Ising model on the spinel cation lattice, with J₁, J₂ and Y

The infinite spinel cation lattice has sites (1,1,−3), (3,−1,−1) of type A and (0,0,0), (2,2,0), (2,0,2), (0,2,2) of type B, repeated with periods (4,4,0), (4,0,4) and (0,4,4), with metric R² = x² + y² + z². Each site has a spin σ = ±1, and H = Σ J σᵢσⱼ + Σ Y σᵢσⱼσₖσₗ, counting each pair once, with couplings labelled by symmetry class. Y acts on every image of the regular tetrahedron (0,0,0), (2,2,0), (2,0,2), (0,2,2) (1/3 per site).

class | R² | example | pairs per site
1 | 8 | (0,0,0) to (2,2,0), B–B | 2
2 | 11 | (−3,1,1) to (0,0,0), A–B | 4

Bound the ground-state energy per site, E₀, for (J₁, J₂, Y) = (4, −3, 2), (5, 3, 3) and (2, 1, −1).

With spatial averages C = ⟨σᵢσⱼ⟩ and U = ⟨σᵢσⱼσₖσₗ⟩, the energy per site is E = 2J₁C₁ + 4J₂C₂ + (1/3)YU. An inequality that holds in every state of a small cluster can be averaged over all the cluster's symmetry images. That makes it a linear constraint on these moments in any configuration, periodic or not. Below, a, b, c, … are the values on a cluster's sites, in order, and brackets give the classes of their pairs. Each step adds a constraint that the last optimum violates, and minimizes E again. The steps were picked from a wider search, with the final certificate known.

For (4, −3, 2), E = 8C₁ − 12C₂ + (2/3)U. Term by term, E ≥ −62/3 at the moments (C₁, C₂, U) = (−1, 1, −1).
On the triangle a (0,0,0), b (−3,1,1), c (0,2,2) [ac in class 1; ab, bc in 2], ⟨(a−b+c)²⟩ = 3 + 2C₁ − 4C₂ ≥ 1, as the sum is odd, so L₁ = 1 + C₁ − 2C₂ ≥ 0. It was −2 at the last optimum; now linear programming gives E ≥ −26/3 at (−1, 0, −1).
On the equilateral triangle a (0,0,0), b (2,2,0), c (2,0,2) [all pairs in class 1], (a+b+c)² ≥ 1 gives L₂ = 1 + 3C₁ ≥ 0. It was −2; now E ≥ −22/3 at (−1/3, 1/3, −1).
On the regular tetrahedron a (0,0,0), b (2,2,0), c (2,0,2), d (0,2,2) [all pairs in class 1; abcd in U], ⟨(1−a)(1−b)(1−c)(1−d) + (1+a)(1+b)(1+c)(1+d)⟩ = 2 + 12C₁ + 2U, so L₃ = 1 + 6C₁ + U ≥ 0. It was −2; now E ≥ −20/3 at (0, 1/2, −1).
The certificate is E + 20/3 = 6L₁ + (1/3)L₃ + (1/3)(1 + U), in which no term is negative. From above, a search of periodic cells suggests σ = −1 only where x + y − z ≡ 4 mod 8 (6-site cell). Per cell 6 of 12 and 6 of 24 pairs are antiparallel, which matches the optimum, so E₀ = −20/3.
Relative to the ordering energy (a uniformly random configuration’s energy minus this one’s), 20/3, the gap went 210%, 30%, 10%, 0, and dropping one constraint reopens it to 110% (L₁) or 10% (L₃). For general couplings the multipliers are −2J₂ on L₁, (J₁ + J₂)/3 on L₃ and (Y − J₁ − J₂)/3 on (1 + U). Varying J₂ alone, the proof holds for −4 ≤ J₂ ≤ −2.

For (5, 3, 3), E = 10C₁ + 12C₂ + U. With L₁ to L₃, E ≥ −43/3 at (−1/3, −1, 1).
On the sites of L₁, (a+b+c)² ≥ 1 gives L₄ = 1 + C₁ + 2C₂ ≥ 0. It was −4/3; now E ≥ −7 at (0, −1/2, −1).
The certificate is E + 7 = (2/3)L₃ + 6L₄ + (1/3)(1 + U). Take σ = −1 only where x + y − z ≡ 3, 4, 5 mod 8 (6-site cell). Per cell 6 of 12 and 18 of 24 pairs are antiparallel, which matches the optimum, so E₀ = −7.
Relative to the ordering energy, 7, the gap went 105%, 0, and dropping one constraint reopens it to 19% (L₃) or 105% (L₄). As C₂ = −1/2 − (1/12)L₃ + (1/2)L₄ + (1/12)(1 + U), any configuration within ε of E₀ has −1/2 − (1/8)ε ≤ C₂ ≤ −1/2 + (1/4)ε.

For (2, 1, −1), E = 4C₁ + 4C₂ − (1/3)U. With L₁ to L₄, E ≥ −3 at (−1/3, −1/3, 1).
On a cluster of 18 sites, optimized weights (not listed), checked on all 2¹⁸ states, give L₅ = 21 + 25C₁ + 36C₂ − 2U ≥ 0. It was −4/3; now E ≥ −77/27 at (−1/3, −8/27, 1).
The certificate is E + 77/27 = (11/27)L₂ + (1/9)L₅ + (1/9)(1 − U). Take σ = +1 only at (3,−1,−1), (−2,−2,0), (5,1,1), (−6,0,2), (2,0,2), (0,2,2), (0,4,4), (0,0,8), with periods (4,0,4), (0,8,0), (−4,4,8) (18-site cell). Per cell 24 of 36 and 44 of 72 pairs are antiparallel, and the moments are (−1/3, −2/9, 1), so −77/27 ≤ E₀ ≤ −23/9. The gap, (1/9)·(8/3) = 8/27, comes from L₅ = 8/3. The search did not close it.
Relative to the ordering energy, 23/9, the gap went 17%, 12%, and dropping one constraint widens it to 17% (L₅). Dropping just L₂ costs nothing. The simpler choice of σ = −1 only where x + y − z ≡ 3, 4, 5 mod 8 (6-site cell) has moments (0, −1/2, −1), so the certificate's nonzero terms are L₂ = 1, L₅ = 5 and 1 − U = 2, and it lies (11/27)·1 + (1/9)·5 + (1/9)·2 = 32/27 above the lower bound.

The searches whose results were kept took 1 s.